Certified correlations of a spin-(½, 1, ½, ½) Heisenberg strip with four sites, one triangle and one square per cell

Each cell n ∈ ℤ has spins aₙ, bₙ, cₙ and dₙ of lengths ½, 1, ½ and ½ (ħ = 1), and

H = Σₙ [aₙ·bₙ + aₙ·cₙ + aₙ·dₙ + bₙ·dₙ + bₙ·aₙ₊₁ + cₙ·bₙ₊₁ + dₙ·cₙ₊₁].

Bound the mean of O = cₙ·bₙ₊₁, averaged over n, in every ground state, and then other correlations.

Bounds, including those on probabilities, are rounded outwards (lower ones down, upper ones up). Widths and probabilities come from the printed bounds.

The spectrum of O runs from −1 to 0.5. A matrix-product state of bond dimension χ = 48 has energy at most U = −3.0674 per cell. A ground state of H is a trial state for H + tΣₙO, so if that operator's energy is at least L(t), then t⟨O⟩ ≥ L(t) − U.

For t = −1, that operator is the sum of the translates of

K = 0.4 a₁·b₁ + 0.6 a₂·b₂ + a₂·c₂ + a₁·d₁ + b₁·d₁ + b₁·a₂ + d₁·c₂.

The cluster also holds c₁, which this operator leaves free but the sectors count. The lowest sectors of K begin at −2.797 for total spin ½, −2.797 for 3/2 and −2.777 for 5/2. So ⟨O⟩ ≤ (−2.797 + 3.0674)/(−1) ≤ −0.270.

Averaged over translations, any state's density matrix on the consecutive sites d₁, a₂, b₂, c₂, d₂, a₃, b₃, c₃, d₃, a₄ (written d₁…a₄) has equal marginals on its first and last six spins. Minimizing the energy over all such matrices, at round values of t picked with hindsight from the optimization below, gives:

t | L(t) | ⟨O⟩
−2 | −3.181 | ≤ 0.057
−1 | −2.742 | ≤ −0.325
−0.5 | −2.917 | ≤ −0.300
1 | −4.015 | ≥ −0.948
2 | −4.882 | ≥ −0.908
5 | −7.741 | ≥ −0.935

With t optimized for each side, and shown rounded, the interval closes as follows. Each row rests on separate certificates, which are not printed. At infinite t, H drops out, which leaves a bound on O alone, such as an end of its spectrum. Widths are fractions of the operator's spectral range.

best cluster tried of each length, by L(0) | L(0) | best t (lower, upper) | ⟨O⟩ | width | time
a₁…c₂ | −3.526 | ∞, −0.899 | −1 to −0.345 | 44% | 0.2 s
c₁…b₃ | −3.391 | 2.85, −0.78 | −0.960 to 0.039 | 67% | 0.3 s
b₁…b₃ | −3.276 | 2.424, −0.79 | −0.930 to −0.393 | 36% | 1 s
d₁…a₄ | −3.267 | 2.0, −0.79 | −0.908 to −0.413 | 33% | 2 s

Without any U, d₁…a₄ allows −1 to 0.5; with U = −1.965 (χ = 1), −1 to 0.5; with U = −2.388 (χ = 2), −1 to 0.354; with U = −2.769 (χ = 4), −0.991 to −0.059; with U = −2.938 (χ = 8), −0.958 to −0.255.

The same method bounds other means. The last two columns, from the density matrix that gives L(0) and from the trial state, are uncertified.

operator | spectral range | proved on d₁…a₄ | width | at L(0) | trial state
aₙ·bₙ | 1.5 | −0.711 to 0.189 | 60% | −0.131 | −0.174
aₙ·cₙ | 1 | −0.541 to −0.047 | 49% | −0.339 | −0.310
aₙ·dₙ | 1 | −0.321 to 0.242 | 56% | −0.011 | −0.008
bₙ·dₙ | 1.5 | −0.991 to −0.443 | 37% | −0.844 | −0.784
bₙ·aₙ₊₁ | 1.5 | −0.989 to −0.403 | 39% | −0.854 | −0.783
cₙ·bₙ₊₁ | 1.5 | −0.908 to −0.413 | 33% | −0.709 | −0.669
dₙ·cₙ₊₁ | 1 | −0.570 to −0.128 | 44% | −0.378 | −0.340
bₙ·cₙ | 1.5 | −0.306 to 0.284 | 39% | 0.001 | 0.015
cₙ·dₙ | 1 | −0.197 to 0.175 | 37% | 0.016 | 0.022

These averages over n have consequences. The spins aₙ and bₙ add up to ½ with mean probability 20.7 to 80.8%. The spins bₙ and dₙ add up to ½ with mean probability 62.8 to 99.4%. The spins bₙ and aₙ₊₁ add up to ½ with mean probability 60.2 to 99.3%. The spins cₙ and bₙ₊₁ add up to ½ with mean probability 60.8 to 93.9%. The signs of ⟨aₙ·bₙ⟩, ⟨aₙ·dₙ⟩, ⟨bₙ·cₙ⟩ and ⟨cₙ·dₙ⟩ stay open.